A local average in the two-species Widom–Rowlinson gas on the honeycomb lattice

The infinite honeycomb lattice has sites A and B in each cell (x,y). The bonds are A–B, A–B(−1,0), A–B(0,−1) and their translates, where a bare letter means cell 0. Each site is empty (0, with n = 0) or holds a particle a or b (n = 1). cᵢⱼ is 1 for two particles of different species and otherwise 0. The Boltzmann weight has a factor (1 − cᵢⱼ) for each bond. Bound ⟨nᵢ⟩ on site A, averaged over the lattice's symmetries, in any periodic Gibbs state.

Bounds are rounded outwards (lower ones down, upper ones up), and the gaps between them come from the printed numbers.

Averaging over lattice symmetries and permuting the species keeps a state Gibbs. In a Gibbs state any finite set of free sites has Boltzmann probabilities given its boundary (the Dobrushin–Lanford–Ruelle equations), but the boundary's distribution is unknown. So any quantity's average lies between its least and greatest conditional mean, and terms that average to zero by symmetry may be added to it first. The tables give these conditional means, with one boundary state for each distinct row of means, and in each ⟨X⟩ is the wanted average. Boundary states that break an exclusion, or leave the free sites no allowed state, cannot occur and are left out.

Let site 0 = A be free, with the boundary 1 = B, 2 = B(−1,0), 3 = B(0,−1). Take X = n₀ and Y = (n₁ + n₂ + n₃)/3. By symmetry ⟨X⟩ = ⟨Y⟩.
boundary | odds 0:a:b | X | Y | X − (1/2)(X − Y) | X − (1/7)(X − Y)
000 | 1:1:1 | 2/3 | 0 | 1/3 | 4/7
00a | 1:1:0 | 1/2 | 1/3 | 0.417 | 0.476
0aa | 1:1:0 | 1/2 | 2/3 | 0.583 | 0.524
0ab | 1:0:0 | 0 | 2/3 | 1/3 | 0.095
aaa | 1:1:0 | 1/2 | 1 | 0.750 | 4/7
aab | 1:0:0 | 0 | 1 | 0.500 | 0.143
X − (1/2)(X − Y) is least at 000 and 0ab, so ⟨X⟩ ≥ 1/3. X − (1/7)(X − Y) is greatest at 000 and aaa, so ⟨X⟩ ≤ 4/7.

Let sites 0 = B(−1,0) and 1 = A be free, with the boundary 2 = A(−1,0), 3 = A(−1,1), 4 = B, 5 = B(0,−1). Take X = (n₀ + n₁)/2, Y = (n₂ + n₃ + n₄ + n₅)/4, V = (n₀n₄ + n₀n₅ + n₁n₂ + n₁n₃)/4 and W = (n₂n₃ + n₄n₅)/2. By symmetry ⟨X⟩ = ⟨Y⟩ and ⟨V⟩ = ⟨W⟩.
boundary | odds 00:0a:0b:a0:aa:b0:bb | X | Y | V | W | X − (1/3)(X − Y) − (1/18)(V − W) | X − (1/10)(X − Y) + (1/15)(V − W)
0000 | 1:1:1:1:1:1:1 | 4/7 | 0 | 0 | 0 | 0.381 | 0.514
000a | 1:1:0:1:1:1:0 | 1/2 | 1/4 | 3/20 | 0 | 0.408 | 0.485
00aa | 1:1:0:1:1:1:0 | 1/2 | 1/2 | 3/10 | 1/2 | 0.511 | 0.487
00ab | 1:0:0:1:0:1:0 | 1/3 | 1/2 | 1/3 | 1/2 | 0.398 | 0.339
0a0a | 1:1:0:1:1:0:0 | 1/2 | 1/2 | 1/4 | 0 | 0.486 | 31/60
0a0b | 1:0:1:1:0:0:0 | 1/3 | 1/2 | 1/6 | 0 | 41/108 | 0.361
0aaa | 1:1:0:1:1:0:0 | 1/2 | 3/4 | 3/8 | 1/2 | 0.590 | 31/60
0aab | 1:0:0:1:0:0:0 | 1/4 | 3/4 | 1/4 | 1/2 | 0.431 | 0.283
0abb | 1:0:1:1:0:0:0 | 1/3 | 3/4 | 1/4 | 1/2 | 0.486 | 0.358
aaaa | 1:1:0:1:1:0:0 | 1/2 | 1 | 1/2 | 1 | 0.694 | 31/60
aaab | 1:0:0:1:0:0:0 | 1/4 | 1 | 1/4 | 1 | 0.542 | 0.275
aabb | 1:0:1:1:0:0:0 | 1/3 | 1 | 1/3 | 1 | 0.593 | 0.356
abab | 1:0:0:0:0:0:0 | 0 | 1 | 0 | 1 | 0.389 | 0.033
X − (1/3)(X − Y) − (1/18)(V − W) is least at 0a0b, so ⟨X⟩ ≥ 41/108. X − (1/10)(X − Y) + (1/15)(V − W) is greatest at 0a0a, 0aaa and aaaa, so ⟨X⟩ ≤ 31/60.

Let sites 0 = B(0,−1), 1 = A(1,−1) and 2 = A be free, with the boundary 3 = A(0,−1), 4 = B(1,−1), 5 = B(1,−2), 6 = B, 7 = B(−1,0). Take X = n₀, Y = n₃, V = (n₀n₁ + n₀n₂)/2 and W = n₀n₃. By symmetry ⟨X⟩ = ⟨Y⟩ and ⟨V⟩ = ⟨W⟩.
boundary | X | Y | V | W | X − (5/13)(X − Y) + (8/13)(V − W) | X − (1/2)(X − Y) + (V − W)
00000 | 8/17 | 0 | 4/17 | 0 | 0.434 | 0.471
0000a | 1/2 | 0 | 5/24 | 0 | 0.436 | 0.458
000ab | 4/7 | 0 | 1/7 | 0 | 0.440 | 0.429
00a0a | 5/9 | 0 | 2/9 | 0 | 0.479 | 1/2
00a0b | 1/2 | 0 | 1/8 | 0 | 5/13 | 0.375
00aab | 3/5 | 0 | 1/10 | 0 | 0.431 | 0.400
0abab | 2/3 | 0 | 0 | 0 | 0.410 | 0.333
a0000 | 4/13 | 1 | 2/13 | 4/13 | 0.479 | 1/2
a000a | 2/5 | 1 | 1/5 | 2/5 | 0.508 | 1/2
a000b | 1/4 | 1 | 1/16 | 1/4 | 0.423 | 0.438
a00ab | 2/5 | 1 | 1/10 | 2/5 | 0.446 | 0.400
a0a0a | 1/2 | 1 | 1/4 | 1/2 | 0.538 | 1/2
a0a0b | 1/3 | 1 | 1/12 | 1/3 | 0.436 | 0.417
a0aab | 1/2 | 1 | 1/8 | 1/2 | 0.462 | 0.375
a0b0b | 1/5 | 1 | 0 | 1/5 | 5/13 | 0.400
a0bab | 1/3 | 1 | 0 | 1/3 | 5/13 | 0.333
aabab | 1/2 | 1 | 0 | 1/2 | 5/13 | 0.250
X − (5/13)(X − Y) + (8/13)(V − W) is least at 00a0b, a0b0b and two other rows, so ⟨X⟩ ≥ 5/13. X − (1/2)(X − Y) + (V − W) is greatest at 00a0a, a0000 and two other rows, so ⟨X⟩ ≤ 1/2.

Using every such identity gives a linear program for the boundary states' probabilities. Each row below adds one set of free sites, which replaces any that it contains. Gaps are relative to |⟨nᵢ⟩|, which is 0.450 at the Monte Carlo estimate.
region added | unknowns | ⟨nᵢ⟩ ≥ | ⟨nᵢ⟩ ≤ | gap | time
each single site | 6 | 0.333 | 0.572 | 53% | 0.01 s
B(−1,0), A | 17 | 0.380 | 0.517 | 30% | 0.01 s
B(0,−1), A(1,−1), A | 70 | 0.424 | 0.491 | 15% | 0.04 s
A, B, A(1,0), A(0,1) | 76 | 0.426 | 0.491 | 14% | 0.06 s
B(0,−1), A(1,−1), A, B, A(1,0) | 281 | 0.434 | 0.477 | 9.6% | 1 s
B(0,−1), A(1,−1), B(1,−1), A, B, A(1,0) | 128 | 0.434 | 0.477 | 9.6% | 0.3 s

In row 4, the range is [0.372, 0.667] from one region and its own symmetries alone, [0.421, 0.498] with identities between single sites and [0.426, 0.491] with those between pairs. With an added weight w^(nᵢ) for each site, row 4 gives [0.399, 0.444] at w = 4/5, [0.410, 0.462] at w = 7/8, [0.442, 0.520] at w = 8/7 and [0.453, 0.540] at w = 5/4.